Ising network of six spins with a staggered mode

With Pauli matrices X, Y, Z, and no cut-off on the quanta, whose energy is the unit,
H = h + a†a + gV(a + a†), g = 0.4,
h = 0.5(X₁ + X₂ + X₃ + X₄ + X₅ + X₆) + Z₁Z₂ + Z₂Z₃ + Z₂Z₄ + Z₂Z₅ + Z₂Z₆ + Z₃Z₄ + Z₃Z₅ + Z₄Z₅ + Z₄Z₆,
V = Z₁ − Z₂ + Z₃ + Z₄ + Z₅ + Z₆.
Enclose the lowest energy E.

Bounds are rounded outwards (lower ones down, upper ones up). Gaps come from the printed numbers.

h has the lowest level −5.564. With |A|² = A†A, dropping |a + gV|² leaves h − 0.16V² ≥ −8.109, where
V² = 6 − 2(Z₁Z₂ − Z₁Z₃ − Z₁Z₄ − Z₁Z₅ − Z₁Z₆ + Z₂Z₃ + Z₂Z₄ + Z₂Z₅ + Z₂Z₆ − Z₃Z₄ − Z₃Z₅ − Z₃Z₆ − Z₄Z₅ − Z₄Z₆ − Z₅Z₆).
The bound ignores the commutators
C = [h, V] = −i(Y₁ − Y₂ + Y₃ + Y₄ + Y₅ + Y₆),
D = [V, C] = −2(X₁ + X₂ + X₃ + X₄ + X₅ + X₆),
C†C = 6 − 2(Y₁Y₂ − Y₁Y₃ − Y₁Y₄ − Y₁Y₅ − Y₁Y₆ + Y₂Y₃ + Y₂Y₄ + Y₂Y₅ + Y₂Y₆ − Y₃Y₄ − Y₃Y₅ − Y₃Y₆ − Y₄Y₅ − Y₄Y₆ − Y₅Y₆).

Eigenstates have ⟨[H, Va]⟩ = ⟨(C − V)a − gV²⟩ = 0. Adding cg times this and its adjoint turns the square into |a + g(1 − c)V − gcC|², and leaves h − g²[(1 + c²)V² − c(1 − c)D + c²C†C]. Its lowest level, a lower bound on E for any c, is at least −8.097 at c = 0.02, −8.093 at 0.03, −8.088 at 0.05, −8.091 at 0.1 and −8.118 at 0.15 (near the best of eleven values tried, 20 ms in all). For c = 0.05 the operator is
h − 0.1604V² + 0.0076D − 0.0004C†C = −0.9648 + 0.4848(X₁ + X₂ + X₃ + X₄ + X₅ + X₆) + 0.0008(Y₁Y₂ − Y₁Y₃ − Y₁Y₄ − Y₁Y₅ − Y₁Y₆ + Y₂Y₃ + Y₂Y₄ + Y₂Y₅ + Y₂Y₆ − Y₃Y₄ − Y₃Y₅ − Y₃Y₆ − Y₄Y₅ − Y₄Y₆ − Y₅Y₆) + 1.3208(Z₁Z₂ + Z₂Z₃ + Z₂Z₄ + Z₂Z₅ + Z₂Z₆) − 0.3208(Z₁Z₃ + Z₁Z₄ + Z₁Z₅ + Z₁Z₆ + Z₃Z₆ + Z₅Z₆) + 0.6792(Z₃Z₄ + Z₃Z₅ + Z₄Z₅ + Z₄Z₆).

The adiabatic bound works with the coordinate q = (a + a†)/2 instead. The zero-point energy of an oscillator of frequency κ gives a†a ≥ (1 − κ²)q² − (1 − κ)/2, and what is left can be minimized at each q. The lowest level of h + 0.8qV is concave in q, so it lies above its chords, and its slope is at most 4.8 in size. At q = 0, ±0.4, …, ±2.8 it is at least −5.565, −6.74, −7.975, −9.239, −10.537, −11.893, −13.369, −15.018. With κ = 0.1 the worst piece is −5.113 − 3.39q + 0.99q² − 0.45, at q ≈ 1.712, so E ≥ −8.466. A finer grid gives −8.458 at κ = 0.1, and a coherent state at q = 1.7 gives E ≤ −7.978.

Ritz gives −6.629 with 1 quantum, −7.203 with 2, −7.746 with 4, −7.997 with 8 and −8.0170950 with 16. From below, E ≥ x if every 64×64 pivot Fₙ = h + n − x − (n + 1)g²VFₙ₊₁⁻¹V is positive, where a completed square shows Fₙ ≥ n/2 for large n. With that and Ritz at 37 quanta, E is in [−8.0171034, −8.0171033] (0.2 s). Relative to the shift from h's level (≈ 2.45) the gaps are 3.8% (square), 2.9% (commutator) and 18% (adiabatic).

uncertified means | h | V² | D | C†C
lowest level at c = 0 | −4.99 | 19.49 | 4.22 | 5.98
at c = 0.05 | −5.00 | 19.45 | 4.11 | 6.02
Ritz state, with ⟨a†a⟩ ≈ 2.9 | −5.06 | 18.79 | 3.60 | 6.54

As g varies, with the lower bounds on the left:
g | square | commutator (c) | adiabatic (κ) | E | coherent state
0.1 | −5.705 | −5.702 (0.1) | −5.957 (0.65) | [−5.696, −5.695] | −5.681
0.2 | −6.138 | −6.131 (0.1) | −6.508 (0.35) | [−6.113, −6.112] | −6.101
0.3 | −6.903 | −6.892 (0.05) | −7.306 (0.15) | [−6.860, −6.859] | −6.847
0.4 | −8.109 | −8.088 (0.05) | −8.458 (0.1) | [−8.018, −8.017] | −7.978
0.6 | −14.209 | −14.201 (0.02) | −14.655 (0) | [−14.161, −14.160] | −14.150
0.8 | −24.163 | −24.159 (0.01) | −24.640 (0) | [−24.142, −24.141] | −24.138